First stop band for sound in a laminate of two layers

Longitudinal waves cross an infinite laminate of period 1, obeying −(p u′)′ = λ w u with λ = (2πν)². Its layers have thicknesses d = 0.9 and 0.1, moduli p = 20 and 1, and densities w = 1.5 and 2. Bound the frequencies ν₁ and ν₂ at the edges of the first gap.

Bounds are rounded outwards (lower ones down, upper ones up). Percentages come from the printed numbers, and those after “at least” are rounded down.

The edges are the two lowest antiperiodic eigenvalues λⱼ = 1/xⱼ, and by Hadamard's theorem the period's transfer matrix has (2 + tr T)/4 = Π(1 − λxⱼ). A layer with r = d/p, m = wd and φ² = λrm multiplies (u, pu′) by [[cos φ, r sin φ/φ], [−λm sin φ/φ, cos φ]]. The running product T is a power series with exact rational coefficients, shown here cut short and rounded:

through layer | r | m | T₁₁ | T₁₂ | T₂₁ | T₂₂
1 | 0.045 | 1.35 | 1 − 0.030375λ + 0.00015377λ² | 0.045 − 0.00045563λ | −1.35λ + 0.013669λ² | 1 − 0.030375λ + 0.00015377λ²
2 | 0.1 | 0.2 | 1 − 0.175375λ + 0.0022911λ² | 0.145 − 0.0042765λ | −1.55λ + 0.033910λ² | 1 − 0.049375λ + 0.00059532λ²

The full, unrounded product has
(2 + tr T)/4 ≈ 1 − 0.0561875 λ + 0.000721595 λ² − 3.62541×10⁻⁶ λ³ + 9.74218×10⁻⁹ λ⁴ − 1.62873×10⁻¹¹ λ⁵ + …

The xⱼ are the Green's operator's eigenvalues, all positive, and Newton's identities give its traces sₙ = Σ xⱼⁿ:
s₁ = Σr Σm/4 = 0.145×1.55/4 = 0.0561875
s₂ ≈ 0.0561875 s₁ − 0.000721595 × 2 ≈ 0.00171385
s₃ ≈ 0.0561875 s₂ − 0.000721595 s₁ + 3.62541×10⁻⁶ × 3 ≈ 6.66286×10⁻⁵
s₄ ≈ 0.0561875 s₃ − 0.000721595 s₂ + 3.62541×10⁻⁶ s₁ − 9.74218×10⁻⁹ × 4 ≈ 2.67172×10⁻⁶
s₅ ≈ 0.0561875 s₄ − 0.000721595 s₃ + 3.62541×10⁻⁶ s₂ − 9.74218×10⁻⁹ s₁ + 1.62873×10⁻¹¹ × 5 ≈ 1.07786×10⁻⁷

Since x₁ ≤ s₁, ν₁ ≥ 0.671 (Lyapunov, Krein). The ratio sₙ/sₙ₋₁ bounds x₁ from below, being a weighted mean of the xⱼ. Likewise the roots of (s₃ − xs₂)(s₅ − xs₄) = (s₄ − xs₃)² are Ritz values, and bound x₁ and x₂ from below. From these s₂ to s₅, x² − 0.048124x + 0.00031201 ≈ 0, so x₁ ≥ 0.040401 and x₂ ≥ 0.00772. Each leaves less of s₅ for the other: x₁⁵ + x₂⁵ ≤ s₅, with x₂ ≤ x₁, gives x₁ ≤ 0.040411 and x₂ ≤ 0.0109. The exact traces confirm all four. Without rounding, in terms of ν = 1/(2π√x), and ending at other traces, against a true gap of about 0.9246 (uncertified, from the roots of 2 + tr T):

last trace | ν₁ | ν₂ | share of the gap proved
1 | ≥ 0.671 | ≥ 0.949 | none
2 | [0.782, 0.912] | ≥ 0.951 | 4.22%
3 | [0.790, 0.808] | ≥ 1.12 | 33.7%
4 | [0.7915, 0.7933] | [1.31, 2.43] | 55.9%
5 | [0.791726, 0.791811] | [1.53, 1.82] | 79.8%
6 | [0.7917402, 0.7917438] | [1.662, 1.734] | 94.1%
7 | [0.7917408, 0.7917411] | [1.703, 1.720] | 98.6%
8 | [0.7917409, 0.7917410] | [1.7136, 1.7170] | 99.7%
9 | [0.7917409, 0.7917410] | [1.71575, 1.71644] | 99.9%

Nine traces take 19 ms and forbid 0.7917410 < ν < 1.71575, a band 74% as wide as its central frequency. By their upper bounds, the two edges supply at least 71% and 15% of s₁, and 99% and 0.95% of s₃. The travel time is Σ√(rm) ≈ 0.246 + 0.141, so Bragg's condition gives ν ≈ 1.29, inside the gap.